A spin-5 Bose gas with collision energies 3, 4, 5, 3, 0, 1: bounds for all particle numbers

N bosons of spin f = 5 share one spatial mode, so each has 11 states. With n_F the number of pairs of total spin F = 0, 2, 4, 6, 8, 10,
H = 3 n₀ + 4 n₂ + 5 n₄ + 3 n₆ + n₁₀.
Bound the ground-state energy E_N for every N, and the energy per pair e = lim 2E_N/N².

Bounds are rounded outwards (lower ones down, upper ones up). Gaps and percentages come from the printed numbers.

The energy per pair is linear in the fractions x_F of pairs with each F, and any condensate bounds it from above. In one Zeeman state the x_F are squared Clebsch–Gordan coefficients, and the energies are about 1 for |5⟩, 0.5263 for |4⟩, 1.406 for |3⟩, 2.134 for |2⟩, 2.198 for |1⟩ and 2.140 for |0⟩. The lowest has x = (0, 0, 0, 0, 9/19, 10/19) and the energy 10/19. Among all superpositions of two Zeeman states, the following have the two lowest interior minima. The state √p |5⟩ + √(1 − p) |2⟩ has at most p² + 2.1344 (1 − p)² + (8/19) p(1 − p), which is at most 0.771 at p = 0.709. The state √p |5⟩ + √(1 − p) |3⟩ has p² + (2271/1615) (1 − p)² + (18/19) p(1 − p), which is at most 0.811 at p = 0.639. A search over all 11 amplitudes finds nothing below the best of these, so e ≤ 0.527, with x ≈ (0, 0, 0, 0, 0.474, 0.526).

For k = 1, …, 10, the rank-k multipole's square, N + 2 Σ R_k(F) n_F with the 6j symbol R_k(F) = 11{5 5 F; 5 5 k}, isn't negative. So G_k = Σ R_k(F) x_F ≥ −1/(N − 1), which tends to 0. Minimizing over the x_F under such conditions bounds e from below. Start from e ≥ 0 at x₈ = 1, and each time impose the violated one that gains most.
1. G₃ = (−2730 x₀ − 1232 x₂ + 805 x₄ + 1036 x₆ − 924 x₈ + 900 x₁₀)/2730 is −22/65 there. Imposing G₃ ≥ 0 gives e ≥ 0.506, at x₈ = 75/152 and x₁₀ = 77/152. In its place, G₂ (which was −0.45) would give 0.436.
All 10 now hold. As Σ x_F = 1,
3 x₀ + 4 x₂ + 5 x₄ + 3 x₆ + x₁₀ = 77/152 + (455/304) G₃ + (1213/304) x₀ + (1901/456) x₂ + (389/96) x₄ + (439/228) x₆,
so for every N, (77/152) N(N − 1) − (455/304) N ≤ 2E_N ≤ (10/19) N(N − 1).

Unrounded, the best condensate has, for k ≤ 8, G₁ ≈ 0.53, G₂ ≈ 0.092, G₃ ≈ 0.013, G₄ ≈ 0.15, G₅ ≈ 0.23, G₆ ≈ 0.17, G₇ ≈ 0.080, G₈ ≈ 0.023. With its energy rounded up to 0.527, the excess of 0.021 over 0.506 comes from the certificate's terms (multiplier times value in the unrounded state), led by (455/304)·0.0132 for G₃ (94%). The other 6% is rounding.

Any q of the bosons have at least the q-particle ground energy, so that energy per pair also bounds e. It can be taken for the plain H, or after subtracting the best multiples of the G_k.
q | levels | e ≥, plain | e ≥, with G_k | gap | time
2 | 6 | 0.000 | 0.506 | 1.5% | 1 ms
3 | 18 | 0.263 | 0.506 | 1.5% | 30 ms
4 | 55 | 0.350 | 0.506 | 1.5% | 60 ms
6 | 338 | 0.421 | 0.506 | 1.5% | 0.1 s
Gaps are shares of 64/33 − 0.527, the gain over the mean pair energy. So 0.506 ≤ e ≤ 0.527. With the energy capped at that upper bound, the linear program proves that the optimal condensate has x₀ ≤ 0.005 and a spin per boson, √(30 G₁), of 3.90 to 4.01.

At finite N, the bounds on E_N are:
N | ≥ (same certificate) | ≥ (linear program at this N) | ≤ (diagonalization) | ≤ (condensate)
5 | 1.3 | 1.9 | 4.0 | 5.3
6 | 3.1 | 3.6 | 6.4 | 7.9
8 | 8.1 | 8.3 | 12.7 | 14.8
9 | 11.5 | 11.5 | 16.6 | 19.0
12 | 24.4 | 24.4 | 31.6 | 34.8